Diffusion coefficient of a generalized exclusion process with up to 3 particles a site

Each site of an infinite chain holds 0 to 3 particles. Strings of adjacent sites change at these rates:
10 ⇌ 01: 2 both ways
11 ⇌ 02: 1 forward, 2 back
12 ⇌ 03: 4 forward, 2 back
20 ⇌ 11: 2 forward, 1 back
21 ⇌ 12: 1 both ways
22 ⇌ 13: 4 forward, 1 back
30 ⇌ 21: 2 forward, 4 back
31 ⇌ 22: 1 forward, 4 back
32 ⇌ 23: 3 both ways
In equilibrium the sites are independent, and 0, 1, 2, 3 have probabilities 1/13, 2/13, 2/13, 8/13. Particles are conserved, so there is no gap: if nothing else is conserved, hydrodynamics predicts that a wave of small wave number k relaxes at the rate Dk². Bound the Green–Kubo coefficient D.

Bounds are rounded outwards (lower ones down, upper ones up). Percentages come from the printed bounds, and the one after “at least” is rounded down.

The density is 30/13, and the particle number's variance per site is χ = 166/169. By the Varadhan–Spohn formula, Dχ is the infimum of ΣPc(d + δG)². The sum is over the forward moves, of probability P, rate c and particle displacement d, and δG is the change in any weighted count G of local patterns. G = 0 gives Dχ ≤ (2/169)(2) + (4/169) + (4/169)(4) + (2/169)(2) + (4/169) + (4/169)(4) + (8/169)(2) + (16/169) + (16/169)(3) = 128/169, so D ≤ 64/83.

Upper bounds. Let N count a pattern, with * for any site. Scaling one count optimally removes b²/A, where b = ΣPc·d·δG and A = ΣPc·δG². For G = N(13) − N(31), the flux Pc, in units of 1/28561, splits by (d, δG) as (1, −2): 448, (1, −1): 3584, (1, 0): 12128, (1, 1): 5216, (1, 2): 256. The distinct gains from a pattern of up to 2 sites that contains no 0, alone or less its mirror image:
G | b | A | D ≤
N(12) | −44/2197 | 532/2197 | 0.7694
N(13) | 48/2197 | 752/2197 | 0.7697
N(23) | 16/2197 | 0.3344 | 0.7710
N(12) − N(21) | −88/2197 | 0.3916 | 0.7670
N(13) − N(31) | 96/2197 | 0.4067 | 0.7664
N(23) − N(32) | 32/2197 | 1024/2197 | 0.7707
Together, N(13) − N(31), N(23) − N(32) and N(12) − N(21) have A = [[11616,−9408,−9408], [−9408,13312,9920], [−9408,9920,11184]]/28561 and b = (96/2197, 32/2197, −88/2197). The weights −A⁻¹b = (−0.180, −0.360, 0.269) remove b·A⁻¹b, and give D ≤ 0.7468.

Lower bounds. Take other reversible rates a, of either sign, on the same moves, such that forward minus backward rates in a window equal h(window less its last site) − h(window less its first). Then ΣPa·δG = 0 for every G, and Cauchy–Schwarz gives Dχ ≥ (ΣPad)²/Σ(Pa²/c).
With each rule padded to 2 sites, take a = 5 for 10→01, −2 for 11→02, 18 for 12→03, −4 for 20→11, 9 for 21→12, 16 for 22→13, 9 for 30→21, 4 for 31→22, 13 for 32→23. Then h = 5[1] − 4[2] + 9[3], where brackets test a pattern. So Dχ ≥ (510/169)²/(7327/507), and D ≥ 0.6415.

Optimizing over all patterns, or all such rates, within a window:
sites | independent choices of a | D ≥ | D ≤ | seconds
2 | 3 | 0.6418 | 0.7468 | 0.01
3 | 3 | 0.6418 | 0.7440 | 0.08
4 | 24 | 0.7315 | 0.7435 | 1
5 | 78 | 0.7337 | – | 1

So 0.7337 ≤ D ≤ 0.7435, a width of 1.3% of the upper bound. The uncorrelated estimate G = 0 is too high by at least 3.7%. With the same rates at other densities (a on 4 sites, G on 3):
density | bound from G = 0 | D ≥ | D ≤
222/917 | 1.375 | 1.351 | 1.354
54/59 | 0.7938 | 0.7345 | 0.7513
690/241 | 1.367 | 1.359 | 1.361
17838/6013 | 2.162 | 2.160 | 2.161